Going beyond T2′ by ruling out fractions of an electron

Example 1: VS₂⁺ with its V–S2 and V–S3 bonds stretched to 3.65 Å (singlet), in the valence orbitals of 6-31G

VS₂⁺, bent to 120°, with its V–S2 and V–S3 bonds stretched from 2.04 to 3.65 Å. Its nuclei are fixed at these points, in Å:
V 0 0 1.062
S2 0 3.161 −0.763
S3 0 −3.161 −0.763
We keep 16 electrons in 14 localized RHF/6-31G valence orbitals, freeze 38 core electrons and leave out everything beyond the span of the intrinsic atomic orbitals (built on a minimal ANO-RCC basis, with no 4p shell on V). They are 8 filled and 6 empty valence.

H is the Hamiltonian in these orbitals, defined by its integrals rounded to doubles, and E₀ is its lowest singlet energy, in this finite basis and not the continuum. Energies are in millihartree, measured from the Hartree–Fock energy, rounded to −1737.17672 hartree. Hartree–Fock means the solution that our iterations reach, which need not be the lowest. Bounds are proved, rounding errors included, and other numbers are only computed. The bounds are rounded outwards, and the windows between them come from the printed numbers, as do percentages. A solve can stop short of its optimum, usually by under 0.1 millihartree, so two solves of the same program can differ slightly.

A lower bound L comes from a semidefinite program that writes H − L as a sum of squares, plus terms that vanish at this electron number and spin. The P, Q and G conditions supply the squares O†O in which O is a sum of terms a_p a_q (P), of terms a†_p a†_q (Q), or of terms a†_p a_q and a constant (G). The T2′ condition supplies (C + u)†(C + u) + (C + v)(C + v)†, whose three-body parts cancel. Here C is a sum of cubic terms a†_p a_q a_r, and u and v are sums of single annihilators. We use the doublet part of T2′, in which C has spin ½ and is a sum of terms E_pq a_r, where E_pq = a†_p↑ a_q↑ + a†_p↓ a_q↓. The dual program minimizes the energy over one- and two-electron density matrices that give the vanishing terms a zero mean and no allowed square a negative one. No real state need have these relaxed density matrices.

An upper bound comes from a trial state, for which we try two or more choices of orbitals and starting point, suggested by a rough solve with T2′, and keep the most promising. Apart from the bound, we compute the state's second-order perturbation correction, from a random sample of its terms if there are too many to sum. After the rough solve, each solve starts near the trial state's density matrices or from an earlier solution, so a relaxed value that hardly affects the lower bound can stay too close to the trial state's.

A selected-CI trial state of about 33,000 determinants in localized orbitals gives E₀ ≤ −333.2, and second-order perturbation theory would lower its energy by 0.01. P, Q and G give E₀ ≥ −384.2, so the window between the bounds is 51.0 wide. Adding T2′ gives E₀ ≥ −363.9, a window of 30.7. The rest of T2′, and the T1 condition, whose C is a sum of terms a_p a_q a_r, would together add less than 0.1.

To see what the relaxed density matrices of T2′ still get wrong, we recombine the orbitals into orthonormal ones that each lie on one atom.
number | orbital | occupation in the trial state | relaxed
1 | dxz(V) | 1.00 | 0.76
2 | dxy(V) | 1.00 | 0.76
3 | s(S2) | 2.00 | 2.00
4 | p(S2) | 1.99 | 1.98
5 | p′(S2) | 1.00 | 1.07
6 | s(S3) | 2.00 | 2.00
7 | p(S3) | 1.99 | 1.98
8 | p′(S3) | 1.00 | 1.07
9 | s(V) | 0.03 | 0.03
10 | dyz(V) | 0.01 | 0.70
11 | d(V) | 0.99 | 0.73
12 | d′(V) | 0.98 | 0.80
13 | px(S2) | 1.00 | 1.06
14 | px(S3) | 1.00 | 1.06

The number N_A of electrons in any set A of these orbitals has integer eigenvalues, so (N_A − k)(N_A − k − 1) ≥ 0 for every integer k. If N_A has the mean k + f, with 0 ≤ f < 1, this says that its variance is at least f(1 − f). That is a condition on the two-electron density matrix, but P, Q, G and T2′ don't always imply it. Where it fails, we let X be the sum of the most violated of these operators, and bound H − μX, which lies below H for μ ≥ 0. The bound is concave in μ, and its slope is minus the relaxed mean of X. So the first slope limits the gain, and the best μ is where that mean changes sign. We round the largest possible gains up.

Each of up to four rounds tests one or more sets that hold all the orbitals of an atom or a fragment. Later rounds skip those that were far from violated, but always keep the tightest. Each round also runs a local search over all sets from 300 random starts, but we list and use the set that this finds only if it is violated by at least 0.01, and by 15% more than the others. We start at the μ whose largest possible gain is about 45% of the distance from the bound to the trial energy with its second-order correction, and choose up to five more from the results so far and the distance that is left.

Round 1.
set | mean and variance in the trial state | relaxed | relaxed variance − f(1 − f)
A1 = {1, 2, 9–12}, on V | 4.009, 0.018 | 3.778, 0.040 | 0.040 − 0.778·0.222 = −0.133
A2 = {3–5, 13}, on S2 | 5.995, 0.009 | 6.111, 0.019 | 0.019 − 0.111·0.889 = −0.080
A3 = {6–8, 14}, on S3 | 5.995, 0.009 | 6.111, 0.019 | 0.019 − 0.111·0.889 = −0.080
A4 = {1, 2, 10–12}, found by a search | 3.977, 0.042 | 3.747, 0.023 | 0.023 − 0.747·0.253 = −0.166
Take X = (N_A1 − 3)(N_A1 − 4) + (N_A4 − 3)(N_A4 − 4), whose relaxed mean is −0.299.
μ | largest possible gain | E₀ ≥ | gain | relaxed mean of N_A1, N_A4 | of X
46 | 13.8 | −360.0 | 3.9 | 4.28, 3.64 | 0.468
33 | 9.9 | −357.1 | 6.8 | 3.99, 3.74 | 0.019
We keep μ = 33, which leaves a window of 23.9.

Round 2, keeping what we have subtracted so far.
set | mean and variance in the trial state | relaxed | relaxed variance − f(1 − f)
A1 | 4.009, 0.018 | 3.990, 0.162 | 0.162 − 0.990·0.010 = 0.152
A2 | 5.995, 0.009 | 6.005, 0.066 | 0.066 − 0.005·0.995 = 0.061
A3 | 5.995, 0.009 | 6.005, 0.066 | 0.066 − 0.005·0.995 = 0.061
A4 | 3.977, 0.042 | 3.736, 0.061 | 0.061 − 0.736·0.264 = −0.133
Take X = (N_A4 − 3)(N_A4 − 4), whose relaxed mean is −0.133.
μ | largest possible gain | E₀ ≥ | gain | relaxed mean of N_A4 | of X
80 | 10.7 | −355.9 | 1.2 | 4.00 | 0.183
50 | 6.7 | −353.6 | 3.5 | 3.90 | 0.004
We keep μ = 50, which leaves a window of 20.4.

Round 3, keeping what we have subtracted so far.
set | mean and variance in the trial state | relaxed | relaxed variance − f(1 − f)
A1 | 4.009, 0.018 | 3.999, 0.085 | 0.085 − 0.999·0.001 = 0.084
A2 | 5.995, 0.009 | 6.001, 0.039 | 0.039 − 0.001·0.999 = 0.038
A3 | 5.995, 0.009 | 6.001, 0.039 | 0.039 − 0.001·0.999 = 0.038
A5 = {10, 11}, found by a search | 0.998, 0.016 | 1.518, 0.111 | 0.111 − 0.518·0.482 = −0.139
Take X = (N_A5 − 1)(N_A5 − 2), whose relaxed mean is −0.139.
μ | largest possible gain | E₀ ≥ | gain | relaxed mean of N_A5 | of X
66 | 9.2 | −446.9 | −93.3 | 3.71 | 5.460
48 | 6.7 | −375.6 | −22.0 | 1.11 | 1.274
28 | 3.9 | −360.6 | −7.0 | 1.44 | 0.523
12 | 1.7 | −354.0 | −0.4 | 1.54 | 0.270
6.9 | 1.0 | −353.1 | 0.5 | 1.55 | 0.055
We keep μ = 6.9, which leaves a window of 19.9.

Round 4, keeping what we have subtracted so far.
set | mean and variance in the trial state | relaxed | relaxed variance − f(1 − f)
A1 | 4.009, 0.018 | 4.001, 0.090 | 0.090 − 0.001·0.999 = 0.089
A2 | 5.995, 0.009 | 6.000, 0.040 | 0.040 − 0.000·1.000 = 0.040
A3 | 5.995, 0.009 | 6.000, 0.040 | 0.040 − 0.000·1.000 = 0.040
A6 = {1, 12}, found by a search | 1.979, 0.025 | 1.577, 0.169 | 0.169 − 0.577·0.423 = −0.075
Take X = (N_A6 − 1)(N_A6 − 2), whose relaxed mean is −0.075.
μ | largest possible gain | E₀ ≥ | gain | relaxed mean of N_A6 | of X
120 | 9.0 | −826.8 | −473.7 | 3.96 | 5.889
39 | 3.0 | −373.8 | −20.7 | 1.95 | 2.343
29 | 2.2 | −363.2 | −10.1 | 1.36 | 0.649
12 | 0.9 | −354.6 | −1.5 | 1.50 | 0.374
6.6 | 0.5 | −353.2 | −0.1 | 1.54 | 0.136
3.8 | 0.3 | −353.0 | 0.1 | 1.58 | 0.003
No try gains enough to keep, so we stop.
The best μ is smaller than any of these, and could gain at most 0.3.

So the best try gives −353.0 ≤ E₀ ≤ −333.2, and these inequalities have closed 36% of the window that T2′ left.

Example 2: the anion C₂H₄N⁻ (SMILES [CH-]=NC) with its C1–N bond stretched to 3.10 Å, in the valence orbitals of 6-31G

The definitions and methods carry over from above, with every symbol now referring to this example.

The anion C₂H₄N⁻ (SMILES [CH-]=NC, with its heavy atoms numbered from the left), with its C1–N bond stretched from 1.28 to 3.10 Å. Its nuclei are fixed at these points, in Å:
C1 0.715 −2.444 0
N −0.789 0.267 0
C3 −0.136 1.552 0
H4 1.933 −2.294 0
H5 −0.432 2.142 0.887
H6 −0.432 2.142 −0.887
H7 0.981 1.488 0
We keep 18 electrons in 16 localized RHF/6-31G valence orbitals, freeze 6 core electrons and leave out everything beyond the span of the intrinsic atomic orbitals (built on a minimal ANO-RCC basis). They are 9 filled and 7 empty valence.

Energies are in millihartree, measured from the Hartree–Fock energy, rounded to −132.03349 hartree.

A selected-CI trial state of about 1 million determinants in localized orbitals gives E₀ ≤ −258.4, and second-order perturbation theory would lower its energy by 0.05. P, Q and G give E₀ ≥ −344.6, so the window between the bounds is 86.2 wide. Adding T2′ gives E₀ ≥ −284.4, a window of 26.0. The rest of T2′, and the T1 condition, whose C is a sum of terms a_p a_q a_r, would together add 1.2.

To see what the relaxed density matrices of T2′ still get wrong, we recombine the orbitals into orthonormal ones that each lie on one atom. An arrow gives the neighbour that a hybrid points to.
number | orbital | occupation in the trial state | relaxed
1 | s(C1) | 1.98 | 1.96
2 | p(C1) | 0.85 | 0.84
3 | sp(C1→H4) | 0.89 | 0.92
4 | s(H4) | 1.11 | 1.08
5 | s(N) | 1.99 | 1.98
6 | pz(N) | 1.01 | 1.16
7 | sp(N→C3) | 1.05 | 1.02
8 | sp(C3→N) | 0.95 | 0.99
9 | sp(C3→H5) | 1.09 | 1.08
10 | s(H5) | 0.91 | 0.93
11 | sp(C3→H6) | 1.09 | 1.08
12 | s(H6) | 0.91 | 0.93
13 | sp(C3→H7) | 1.11 | 1.10
14 | s(H7) | 0.90 | 0.92
15 | pz(C1) | 0.99 | 0.85
16 | p(N→C1) | 1.16 | 1.16

Round 1.
set | mean and variance in the trial state | relaxed | relaxed variance − f(1 − f)
A1 = {1–4, 15}, on C1 and H4 | 5.827, 0.150 | 5.649, 0.050 | 0.050 − 0.649·0.351 = −0.178
A2 = {1–3, 15}, on C1 | 4.718, 0.494 | 4.569, 0.419 | 0.419 − 0.569·0.431 = 0.174
A3 = {5–7, 16}, on N | 5.206, 0.553 | 5.325, 0.493 | 0.493 − 0.325·0.675 = 0.274
A4 = {8, 9, 11, 13}, on C3 | 4.241, 1.385 | 4.242, 1.380 | 1.380 − 0.242·0.758 = 1.197
Take X = (N_A1 − 5)(N_A1 − 6), whose relaxed mean is −0.178.
μ | largest possible gain | E₀ ≥ | gain | relaxed mean of N_A1 | of X
65 | 11.6 | −273.9 | 10.5 | 5.69 | −0.140
130 | 23.2 | −266.7 | 17.7 | 5.75 | −0.075
220 | 39.2 | −265.5 | 18.9 | 5.84 | 0.040
170 | 30.3 | −264.9 | 19.5 | 5.80 | −0.019
190 | 33.9 | −264.8 | 19.6 | 5.82 | 0.009
We keep μ = 190, which leaves a window of 6.4.

Round 2, keeping what we have subtracted so far.
set | mean and variance in the trial state | relaxed | relaxed variance − f(1 − f)
A1 | 5.827, 0.150 | 5.821, 0.156 | 0.156 − 0.821·0.179 = 0.009
A2 | 4.718, 0.494 | 4.714, 0.494 | 0.494 − 0.714·0.286 = 0.290
A3 | 5.206, 0.553 | 5.213, 0.546 | 0.546 − 0.213·0.787 = 0.378
Too little violation is left in these sets to be worth another round.

So the best try gives −264.8 ≤ E₀ ≤ −258.4, and these inequalities have closed 75% of the window that T2′ left.

Example 3: the anion ClHN⁻ (SMILES [NH-]Cl) with its N–Cl bond stretched to 3.05 Å, in cc-pVDZ

The definitions and methods carry over from above, with every symbol now referring to this example.

The anion ClHN⁻ (SMILES [NH-]Cl), with its N–Cl bond stretched from 1.75 to 3.05 Å. Its nuclei are fixed at these points, in Å:
N 0.219 2.054 0
Cl −0.045 −0.985 0
H −0.772 2.364 0
We keep 14 electrons in 31 localized RHF/cc-pVDZ orbitals, and freeze 12 core electrons. They are 7 filled, 2 empty valence and 22 outer.

Energies are in millihartree, measured from the Hartree–Fock energy, rounded to −514.41080 hartree.

A selected-CI trial state of about 1 million determinants in localized orbitals gives E₀ ≤ −310.3, and second-order perturbation theory would lower its energy by 2.0. P, Q and G give E₀ ≥ −429.3, so the window between the bounds is 119.0 wide. Adding T2′ gives E₀ ≥ −331.2, a window of 20.9. The rest of T2′, and the T1 condition, whose C is a sum of terms a_p a_q a_r, would together add 5.6.

To see what the relaxed density matrices of T2′ still get wrong, we recombine the orbitals into orthonormal ones that each lie on one atom. An arrow gives the neighbour that a hybrid points to. Outer orbitals lie beyond the valence shells.
number | orbital | occupation in the trial state | relaxed
1 | s(N) | 1.96 | 1.96
2 | pz(N) | 1.66 | 1.54
3 | sp(N→H) | 1.17 | 1.13
4 | s(H) | 0.82 | 0.86
5 | s(Cl) | 1.98 | 1.98
6 | p(Cl) | 1.92 | 1.86
7 | pz(Cl) | 1.97 | 1.90
8 | p′(Cl) | 1.88 | 1.81
9 | p(N) | 0.45 | 0.75
10–18 | outer(N) | 0.05 | 0.07
19–27 | outer(Cl) | 0.11 | 0.13
28–31 | outer(H) | 0.01 | 0.01

Round 1.
set | mean and variance in the trial state | relaxed | relaxed variance − f(1 − f)
A1 = {5–8, 19–27}, on Cl | 7.868, 0.116 | 7.681, 0.047 | 0.047 − 0.681·0.319 = −0.170
A2 = {1–3, 9–18}, on N | 5.299, 0.497 | 5.451, 0.444 | 0.444 − 0.451·0.549 = 0.196
Take X = (N_A1 − 7)(N_A1 − 8), whose relaxed mean is −0.170.
μ | largest possible gain | E₀ ≥ | gain | relaxed mean of N_A1 | of X
49 | 8.4 | −323.8 | 7.4 | 7.73 | −0.125
98 | 16.7 | −319.2 | 12.0 | 7.79 | −0.056
160 | 27.2 | −317.6 | 13.6 | 7.82 | −0.011
190 | 32.3 | −317.4 | 13.8 | 7.82 | 0.003
We keep μ = 190, which leaves a window of 7.1.

Round 2, keeping what we have subtracted so far.
set | mean and variance in the trial state | relaxed | relaxed variance − f(1 − f)
A1 | 7.868, 0.116 | 7.819, 0.151 | 0.151 − 0.819·0.181 = 0.003
A2 | 5.299, 0.497 | 5.336, 0.514 | 0.514 − 0.336·0.664 = 0.291
Too little violation is left in these sets to be worth another round.

So the best try gives −317.4 ≤ E₀ ≤ −310.3, and these inequalities have closed 66% of the window that T2′ left.

Example 4: CuF₂⁻ with its Cu–F3 bond stretched to 4.10 Å (singlet), in 6-31G

The definitions and methods carry over from above, with every symbol now referring to this example.

CuF₂⁻, linear at the metal, with its Cu–F3 bond stretched from 1.78 to 4.10 Å. Its nuclei are fixed at these points, in Å:
Cu 0 0 0.444
F2 0 0 2.224
F3 0 0 −3.656
We keep 26 electrons in 34 localized RHF/6-31G orbitals, and freeze 22 core electrons. They are 13 filled, 1 empty valence and 20 outer.

Energies are in millihartree, measured from the Hartree–Fock energy, rounded to −1837.42408 hartree.

A selected-CI trial state of about 1 million determinants in localized orbitals gives E₀ ≤ −472.5, and second-order perturbation theory would lower its energy by 5.1. P, Q and G give E₀ ≥ −595.1, so the window between the bounds is 122.6 wide. Adding T2′ gives E₀ ≥ −503.5, a window of 31.0. The rest of T2′, and the T1 condition, whose C is a sum of terms a_p a_q a_r, would together add 17.1.

To see what the relaxed density matrices of T2′ still get wrong, we recombine the orbitals into orthonormal ones that each lie on one atom. Outer orbitals lie beyond the valence shells.
number | orbital | occupation in the trial state | relaxed
1 | dyz(Cu) | 1.99 | 1.97
2 | dxz(Cu) | 1.99 | 1.97
3 | dxy(Cu) | 1.99 | 1.98
4 | dx²−y²(Cu) | 1.99 | 1.98
5 | dz²(Cu) | 1.82 | 1.61
6 | s(F2) | 1.99 | 1.99
7 | pz(F2) | 1.96 | 1.95
8 | px(F2) | 1.98 | 1.97
9 | py(F2) | 1.98 | 1.97
10 | s(F3) | 1.99 | 1.99
11 | px(F3) | 1.98 | 1.86
12 | py(F3) | 1.98 | 1.86
13 | pz(F3) | 1.96 | 1.81
14 | s(Cu) | 0.19 | 0.72
15–26 | outer(Cu) | 0.10 | 0.23
27–30 | outer(F2) | 0.05 | 0.07
31–34 | outer(F3) | 0.06 | 0.08

Round 1.
set | mean and variance in the trial state | relaxed | relaxed variance − f(1 − f)
A1 = {10–13, 31–34}, on F3 | 7.972, 0.032 | 7.588, 0.074 | 0.074 − 0.588·0.412 = −0.168
A2 = {1–5, 14–26}, on Cu | 10.066, 0.086 | 10.459, 0.158 | 0.158 − 0.459·0.541 = −0.090
A3 = {6–9, 27–30}, on F2 | 7.962, 0.057 | 7.953, 0.078 | 0.078 − 0.953·0.047 = 0.033
Take X = (N_A1 − 7)(N_A1 − 8), whose relaxed mean is −0.168.
μ | largest possible gain | E₀ ≥ | gain | relaxed mean of N_A1 | of X
69 | 11.6 | −494.4 | 9.1 | 7.67 | −0.078
140 | 23.6 | −492.1 | 11.4 | 7.70 | 0.013
100 | 16.8 | −492.6 | 10.9 | 7.69 | −0.036
120 | 20.2 | −492.1 | 11.4 | 7.71 | −0.005
We keep μ = 120, which leaves a window of 19.6.

Round 2, keeping what we have subtracted so far.
set | mean and variance in the trial state | relaxed | relaxed variance − f(1 − f)
A1 | 7.972, 0.032 | 7.708, 0.202 | 0.202 − 0.708·0.292 = −0.005
A2 | 10.066, 0.086 | 10.339, 0.277 | 0.277 − 0.339·0.661 = 0.053
A3 | 7.962, 0.057 | 7.953, 0.072 | 0.072 − 0.953·0.047 = 0.027
A4 = {10–13, 21, 31–34}, found by a search | 7.978, 0.026 | 7.731, 0.181 | 0.181 − 0.731·0.269 = −0.016
Take X = (N_A4 − 7)(N_A4 − 8), whose relaxed mean is −0.016.
μ | largest possible gain | E₀ ≥ | gain | relaxed mean of N_A4 | of X
420 | 6.8 | −8181.1 | −7689.0 | 0.22 | 53.090
280 | 4.5 | −2377.0 | −1884.9 | 2.65 | 23.809
200 | 3.2 | −929.1 | −437.0 | 4.44 | 10.835
160 | 2.6 | −608.0 | −115.9 | 5.64 | 5.666
140 | 2.3 | −525.0 | −32.9 | 6.63 | 2.373
130 | 2.1 | −509.2 | −17.1 | 7.18 | 0.981
No try gains enough to keep, so we stop.
The best μ is smaller than any of these, and could gain at most 2.1.

So the best try gives E₀ ≥ −492.1, and these inequalities have closed 37% of the window that T2′ left. Using T1 and the rest of T2′ instead does better, and gives −486.4 ≤ E₀ ≤ −472.5. We haven't combined the two.